The ground-state spin of Fe₈ as a sulfide-bridged singly bridged double cubane

All 8 sites are Fe³⁺ (s = 5/2). H = Σ J Sᵢ·Sⱼ over 13 bonds (model values, cm⁻¹):
J = 400 on 1–4, 2–4, 3–4, 5–6, 5–7, 5–8
J = 300 on 1–2, 1–3, 2–3, 4–5, 6–7, 6–8, 7–8
Without diagonalizing, which total spin from 0 to 20 has the least energy E(S)? M is the total Sᶻ.

Bounds are rounded outwards (lower ones down, upper ones up) unless marked “about”. Differences and the percentage come from the printed bounds.

Lieb–Mattis fails on the loop 1–2–3–1, with its 3 antiferromagnetic bonds. A best collinear state turns 2, 3, 5, 6 down and frustrates 1–4, 2–3, 5–6, 7–8, for an energy −28125 + 2×8750 = −10625 and |M| = 0.

S(A) sums the spins on the sites A, and a ⊗ b → c gives the sizes of two spins and of their sum. In a coupled state Sᵢ acts as gᵢS(A) (projection theorem), with g = 1 at first. Joining A to B adds the energy K times the product S(A)·S(B), where K = Σ J gᵢgⱼ over the bonds between them:
  Align S(2,5) to 5: g = 1/2.
  Align S(4,6) to 5: g = 1/2.
  S₁ with S₃, 5/2 ⊗ 5/2 → 1: product (2 − 8.75 − 8.75)/2 = −7.75, K = 300, energy −2325; g scales by 1/2 and 1/2.
  S₇ with S₈, 5/2 ⊗ 5/2 → 1: product (2 − 8.75 − 8.75)/2 = −7.75, K = 300, energy −2325; g scales by 1/2 and 1/2.
  S(1,3) with S(4,6), 1 ⊗ 5 → 4: product (20 − 2 − 30)/2 = −6, K = 2×400×(1/2)×(1/2) = 200, energy −1200; g scales by (2 − 6)/20 = −1/5 and 6/5.
  S(1,3,4,6) with S(2,5), 4 ⊗ 5 → 1: product (2 − 20 − 30)/2 = −24, K = 2×300×(−1/10)×(1/2) + 2×400×(1/2)×(3/5) + 300×(1/2)×(3/5) = 300, energy −7200; g scales by (20 − 24)/2 = −2 and 3.
  S(1…6) with S(7,8), 1 ⊗ 1 → 0: product (0 − 2 − 2)/2 = −2, K = 2×400×(1/2)×(3/2) + 2×300×(−6/5)×(1/2) = 240, energy −480.
So min E ≤ −2×2325 − 1200 − 7200 − 480 = −13530, with S = 0. A matrix-product state certifies E(0) ≤ −13700. Any sector with a lower bound above that is out.

Split H − 900M into solvable pieces, whose minima add up to a lower bound. M′ is a piece's own M:
  100 S₄·S₅ is least at 5/2 ⊗ 5/2 → 0: 100×(−8.75) = −875
  100 S₄·S(1,2,3,5) is least at 5/2 ⊗ 10 → 15/2: 100×(−27.5) = −2750; likewise S₅·S(4,6,7,8)
  150 S(1,2,3,4)² − 900M′ is least at spin 2: 150×6 − 900×2 = −900; likewise S(5,6,7,8)²
Bonds in several pieces get their full J: 300 + 100 = 400 on 1–4; 3×100 = 300 on 4–5 (and bonds equivalent by symmetry). The pieces' fields total 900 on every site. Subtract the squares' s(s+1) terms, 10500. The sum is −875 − 2×2750 − 2×900 − 10500 = −18675, so at M = S, E(S) ≥ −18675 + 900S. That reaches −13700 at S ≈ 5.53, and excludes S ≥ 6.

A moment bound minimizes ⟨H⟩ requiring only ⟨O†O⟩ ≥ 0 for spin polynomials O of a given degree (at degree 3, scalars and vectors on connected sites), and that S² acts as S(S+1) in the moments used. Optimality adds two facts about a sector's lowest state: ⟨[H, Sᵢ·Sⱼ×Sₖ]⟩ = 0, and ⟨[O, [H, O]]⟩ ≥ 0 for O = Σ c Sᵢ·Sⱼ. Certified bounds on E(S) (costs are for S = 0), with a dash where one wasn't run:
S | multiplets | degree 1 (5 moments, <0.1 s) ≥ | degree 2 (37, <0.1 s) ≥ | + optimality (37, <0.1 s) ≥ | + degree 3 (111, 0.4 s) ≥ | trial ≤
0 | 2666 | −15167 | −13785 | −13785 | −13776 | −13700
1 | 7700 | −15025 | −13649 | −13648 | −13631 | −13618
2 | 11,900 | −14741 | −13377 | – | – | –
3 | 14,875 | −14315 | −12966 | – | – | –
4 | 16,429 | −13746 | −12394 | – | – | –
5 | 16,576 | −13036 | – | – | – | –
The spins not listed are already excluded.

Degree 1 removes S = 5; degree 2 removes S = 1 to 4. E(0) is enclosed to 76 cm⁻¹ (0.55% of 13700). So the ground state has S = 0, as the collinear state suggests. The lowest level of another spin lies between −13631 + 13700 = 69 and −13618 + 13776 = 158 cm⁻¹ higher. In H − hM, no higher spin crosses before h = 69 cm⁻¹, about 74 T at g = 2 (0.9337 cm⁻¹ per tesla).

Uncertified, symmetrized ⟨Sᵢ·Sⱼ⟩ at S = 0 in the last relaxation (trial state in brackets), for one bond of each symmetry class: −2.35 (−1.75) on 1–2, −3.18 (−3.61) on 1–4, −6.37 (−6.28) on 4–5.